Counting the bound states of the well r³/(1 + r)⁸

In the continuum in three dimensions, H = −∇² + V(r) (ħ = 1, mass ½), with V(r) = −12000r³/(1 + r)⁸. For E = 0, −14 and −30, limit the number N(ℓ) of levels below E with angular momentum ℓ, and the total Σ(2ℓ + 1)N(ℓ).

Limits and their constants are rounded outwards to the digits shown (lower ones down, upper ones up), before being turned into whole counts. The tables' limits and the percentages come from the printed numbers.

In t = ln r, N(ℓ) counts the levels of −d²/dt² − q below −λ², where λ = ℓ + ½ and q = r²(E − V). At E = 0, q = 12000r⁵/(1 + r)⁸, which peaks at r ≈ 1.7. As q ≤ 60.35 ≤ 8.5², only ℓ ≤ 7 can count (Hardy). Each nodal interval needs its own share of ∫q₊^p dt, where q₊ = max(q, 0) (Bargmann for p = 1, otherwise Glaser–Martin–Grosse–Thirring):
∫q₊ dt = 800/7 ≈ 114.29, times 1/2, gives N ≤ 57.15/λ
∫q₊² dt = 4800000/1001 ≈ 4795.2, times 3/16, gives N ≤ 899.2/λ³
∫q₊⁴ dt ≈ 1.2245×10⁷, times 945/8192, gives N ≤ 1413000/λ⁷
Solvable wells in t, with y ∝ r^b, give both limits. Pöschl and Teller's c + Ay/(1 + y)² has ⌈(√(A + b²/4) − 2√(λ² − c))/b − ½⌉ levels. A negative count means none. Interval arithmetic proves:
(a) Aimed at ℓ = 5, y = (r/1.7)^(3/2) allows q ≥ −30.14 + 356y/(1 + y)², so N ≥ ⌈12.088 − 4√(λ² + 30.14)/3⌉.
(b) Aimed at ℓ = 0, y = (r/1.8)² allows q ≥ −2.76 + 240y/(1 + y)², so N ≥ ⌈7.262 − √(λ² + 2.76)⌉.
(c) Aimed at ℓ = 0, y = (r/1.7)² allows q ≤ 252y/(1 + y)², so N ≤ ⌈7.453 − λ⌉.
The table has the three integral limits that depend on λ, which are to be rounded down, and the lettered ones, which are to be rounded up. Then come the range that all the limits prove, and the true N from a validated node count.
ℓ | p=1 | p=2 | p=4 | (a) | (b) | (c) | proved | N
0 | 114.3 | 7200 | 181000000 | 4.73 | 5.52 | 6.96 | 6–7 | 7
1 | 38.1 | 267 | 82700 | 4.49 | 5.02 | 5.96 | 6 | 6
2 | 22.9 | 57.6 | 2320 | 4.04 | 4.26 | 4.96 | 5 | 5
3 | 16.4 | 20.98 | 220 | 3.40 | 3.38 | 3.96 | 4 | 4
4 | 12.7 | 9.87 | 37.9 | 2.62 | 2.46 | 2.96 | 3 | 3
5 | 10.4 | 5.41 | 9.29 | 1.72 | 1.51 | 1.96 | 2 | 2
6 | 8.80 | 3.28 | 2.89 | 0.74 | 0.55 | 0.96 | 1 | 1
7 | 7.62 | 2.14 | 1.06 | −0.31 | −0.42 | −0.04 | 0 | 0
The total, 140, is bracketed by 6 + 18 + 25 + 28 + 27 + 22 + 13 = 139 and 7 + 18 + 25 + 28 + 27 + 22 + 13 = 140. For ℓ ≤ 7, Bargmann alone allows 877, and all the integrals 627. Numerically, as λ rises from ½, N drops at λ ≈ 0.6158, 1.9315, 3.1155, 4.2245, 5.2827, 6.3032 and 7.2944. These have Σλ ≈ 28.7676 and Σλ³ ≈ 899.046, which are 50% and 99.98% of their Lieb–Thirring limits, 57.15 and 899.2.

At E = −14, q = 12000r⁵/(1 + r)⁸ − 14r², which peaks at r ≈ 1.2 and vanishes at 0.154 and 2.04. As q ≤ 34.36 ≤ 6.5², only ℓ ≤ 5 can count. The integrals are about 37.326, 939.93 and 801800, so N ≤ 18.67/λ, 176.3/λ³ and 92500/λ⁷.
Morse's c + A(2y − y²) has ⌈(√A − √(λ² − c))/|b| − ½⌉ levels.
(a) Aimed at ℓ = 0, y = (r/1.2)^(5/4) allows q ≥ −16.19 + 49(2y − y²), so N ≥ ⌈5.100 − 4√(λ² + 16.19)/5⌉.
(b) Aimed at ℓ = 4, y = (r/1.1)⁴ allows q ≤ 8.2 + 116y/(1 + y)², so N ≤ ⌈2.239 − √(λ² − 8.2)/2⌉ for λ² > 8.2.
(c) Aimed at ℓ = 0, y = (r/1.1)³ allows q ≤ 144y/(1 + y)², so N ≤ ⌈3.532 − 2λ/3⌉.
ℓ | p=1 | p=2 | p=4 | (a) | (b) | (c) | proved | N
0 | 37.4 | 1420 | 11900000 | 1.85 | none | 3.20 | 2–4 | 3
1 | 12.5 | 52.3 | 5420 | 1.66 | none | 2.54 | 2–3 | 2
2 | 7.47 | 11.3 | 152 | 1.31 | none | 1.87 | 2 | 2
3 | 5.34 | 4.12 | 14.4 | 0.83 | 1.24 | 1.20 | 1–2 | 1
4 | 4.15 | 1.94 | 2.48 | 0.27 | 0.51 | 0.54 | 1 | 1
5 | 3.40 | 1.06 | 0.61 | −0.36 | −0.10 | −0.13 | 0 | 0
The total, 35, is bracketed by 2 + 6 + 10 + 7 + 9 = 34 and 4 + 9 + 10 + 14 + 9 = 46.

At E = −30, q = 12000r⁵/(1 + r)⁸ − 30r², which peaks at r ≈ 0.91 and vanishes at 0.242 and 1.40. As q ≤ 17.44 ≤ 4.5², only ℓ ≤ 3 can count. The integrals are about 14.909, 191.77 and 42118, so N ≤ 7.455/λ, 35.96/λ³ and 4859/λ⁷.
(a) Aimed at ℓ = 2, y = (r/0.91)^(5/4) allows q ≥ −19.99 + 37(2y − y²), so N ≥ ⌈4.366 − 4√(λ² + 19.99)/5⌉.
(b) Aimed at ℓ = 0, y = (r/0.95)² allows q ≥ −3.03 + 20(2y − y²), so N ≥ ⌈1.736 − √(λ² + 3.03)/2⌉.
(c) Aimed at ℓ = 2, y = (r/0.86)⁴ allows q ≤ 0.63 + 72y/(1 + y)², so N ≤ ⌈1.680 − √(λ² − 0.63)/2⌉ for λ² > 0.63.
(d) Aimed at ℓ = 0, y = (r/0.84)⁴ allows q ≤ 80y/(1 + y)², so N ≤ ⌈1.792 − λ/2⌉.
ℓ | p=1 | p=2 | p=4 | (a) | (b) | (c) | (d) | proved | N
0 | 14.91 | 288 | 622000 | 0.76 | 0.83 | none | 1.55 | 1–2 | 1
1 | 4.97 | 10.7 | 285 | 0.59 | 0.58 | 1.05 | 1.05 | 1–2 | 1
2 | 2.99 | 2.31 | 7.97 | 0.26 | 0.21 | 0.50 | 0.55 | 1 | 1
3 | 2.13 | 0.84 | 0.76 | −0.18 | −0.22 | −0.02 | 0.05 | 0 | 0
The total, 9, is bracketed by 1 + 3 + 5 = 9 and 2 + 6 + 5 = 13.